Bounds on the spin states of a linear bridge between formally t₂g¹ and t₂g² ions

The cluster has eight orbitals and seven electrons, with model parameters in eV:
- ion A: orbitals xz, yz and xy at ε = 0.8, with xz and yz raised by 0.3; U = 4, J = 0.6
- ligand L: orbitals x and y at ε = 0; no interaction
- ion B: orbitals xz, yz and xy at ε = −0.4, with xz and yz raised by 0.3; U = 4, J = 0.6
Each atom has Σ εᵢnᵢ + U Σ nᵢ↑nᵢ↓, plus Kanamori's (U − 5J/2)nᵢnⱼ − 2J Sᵢ·Sⱼ + J(c†ᵢ↑c†ᵢ↓cⱼ↓cⱼ↑ + h.c.) for each pair of its orbitals. The hopping −t Σσ (c†ᵢσ cⱼσ + h.c.) has t = 0.5 for A(xz)–L(x), A(yz)–L(y), B(xz)–L(x) and B(yz)–L(y).

E(S) is this finite model's lowest energy with total spin S, measured from 2.5 eV, the rounded minimum without hopping. Which spin is lowest, and how much of the Hilbert space does a proof need?

Bounds are rounded outwards (lower ones down, upper ones up, after a tiny safety margin that can shift even round values). Unless stated otherwise, differences and percentages come from the printed numbers.

Write n(s) for an atom with n electrons and spin s. The atomic multiplets used below are
- A: 1(1/2) at 0.8; 2(1) at 4.1; 2(0) at 5.3; 3(3/2) at 9.6
- L: 0 for any filling
- B: 1(1/2) at −0.4; 2(1) at 1.7; 2(0) at 2.9; 3(3/2) at 6; 3(1/2) at 7.8 and 9

Sort the states of spin S into classes by the multiplet on each atom. If a state's parts have lengths xₖ, then ⟨H⟩ ≥ Σ fₖxₖ² − 2Σ τₖₗxₖxₗ, where fₖ is class k's atomic energy and τₖₗ, for l < k, is the norm of the hopping between two classes. So this comparison matrix's lowest eigenvalue bounds E(S) from below. H also conserves the parity of the electron count in each of {A(xz), L(x), B(xz)}, {A(yz), L(y), B(yz)}, A(xy) and B(xy), so each parity sector can have its own matrix, and E(S) is at least the least of their bounds. Numerically a lowest state lies in (even, odd, odd, odd) for S = 1/2 and (odd, even, odd, odd) for S = 3/2. There the matrix has 77 classes for S = 1/2 and 64 classes for S = 3/2, of which the table lists the main ones.

class | A L B | f | τ to earlier rows, S = 1/2 | τ to earlier rows, S = 3/2 | x² at the bound, S = 3/2 | true weight
1 | 1(1/2) 4(0) 2(1) | 0 | – | – | 0.840 | 0.901
2 | 1(1/2) 4(0) 2(0) | 1.2 | – | no such state | – | –
3 | 2(1) 4(0) 1(1/2) | 1.2 | – | – | 0.029 | 0.004
4 | 2(0) 4(0) 1(1/2) | 2.4 | – | no such state | – | –
5 | 2(1) 3(1/2) 2(1) | 3.3 | 0.866 to 1, 0.866 to 3 | 0.866 to 1, 0.866 to 3 | 0.086 | 0.059
6 | 1(1/2) 3(1/2) 3(3/2) | 4.3 | 0.577 to 1 | 0.577 to 1 | 0.016 | 0.015
7 | 2(0) 3(1/2) 2(1) | 4.5 | 0.500 to 1, 0.866 to 4 | 0.500 to 1 | 0.011 | 0.010
8 | 2(1) 3(1/2) 2(0) | 4.5 | 0.866 to 2, 0.500 to 3 | 0.500 to 3 | 0.0007 | 0.00006
9 | 1(1/2) 3(1/2) 3(1/2) | 6.1 | 0.540 to 1, 0.791 to 2 | 0.540 to 1 | 0.007 | 0.007
10 | 1(1/2) 3(1/2) 3(1/2) | 7.3 | 0.354 to 1, 0.354 to 2 | 0.354 to 1 | 0.002 | 0.002
11 | 2(1) 2(0) 3(3/2) | 7.6 | 0.500 to 5, 0.612 to 6 | 0.500 to 5, 0.612 to 6 | 0.0008 | 0.0003
12 | 2(1) 2(1) 3(3/2) | 7.6 | 0.816 to 5, 0.500 to 6 | 0.816 to 5, 0.612 to 6 | 0.002 | 0.0004
13 | 3(3/2) 2(1) 2(1) | 8.8 | 0.816 to 5 | 0.816 to 5 | 0.0008 | 0.0005
14 | 2(1) 2(0) 3(1/2) | 9.4 | 0.661 to 5, 0.559 to 8, 0.612 to 9 | 0.661 to 5, 0.559 to 8, 0.612 to 9 | 0.0007 | 0.0002
the rest | … | … | … | … | 0.004 | 0.001

With their entries unrounded, the whole matrices' lowest eigenvalues are at least −0.4910 and −0.4783. Next, keep all states below a cut in f. Alone they give an upper bound. Keeping their coupling to the rest, whose own block is replaced by floors from its comparison matrix, gives a lower bound. For S = 3/2 the cuts keep 9, 18, 127, 371 and 778 of 1344 states. The last row is a verified diagonalization, and the others took 59 s in all.

method | E(1/2) | E(3/2)
classes by charge alone | ≥ −0.6009 | ≥ −0.5515
classes by multiplet | ≥ −0.4910 | ≥ −0.4783
classes by multiplet and parity | ≥ −0.4910 | ≥ −0.4783
cut at 1 eV | [−0.491, 0.001] | [−0.479, 0.001]
cut at 3 eV | [−0.491, 0.001] | [−0.479, 0.001]
cut at 6 eV | [−0.4285, −0.3319] | [−0.4281, −0.3337]
cut at 10 eV | [−0.4139, −0.4013] | [−0.4152, −0.4042]
cut at 16 eV | [−0.4110, −0.4107] | [−0.4136, −0.4132]
all states | [−0.41097, −0.41096] | [−0.41354, −0.41353]

For S = 3/2 the multiplet bound in the sector shown misses the last row's upper end by 0.06477 eV, or 16% of |E(3/2)|, which measures the gain from hopping. Making the true state's couplings between classes all negative accounts for <0.1% of the unrounded slack; that part is interference around loops of classes. The ground state is a quartet, as the same diagonalization puts the spins not shown at or above 3.110 eV, and the doublet is 2.56 to 2.58 meV higher. Given its upper bound, the rows down to the cut at 16 eV already exclude the other spin shown. Comparing the bounds by multiplet and parity with each other would wrongly favour S = 1/2.

With every hopping scaled, the bound by multiplet and parity and a Lanczos vector give these brackets.

factor | E(1/2) | E(3/2) | width/|E(3/2)|
0.25 | [−0.02684, −0.02651] | [−0.02681, −0.02652] | 1.1%
0.5 | [−0.1106, −0.1053] | [−0.1099, −0.1055] | 4.2%
1.5 | [−1.236, −0.891] | [−1.175, −0.903] | 30%
2 | [−2.328, −1.519] | [−2.186, −1.548] | 41%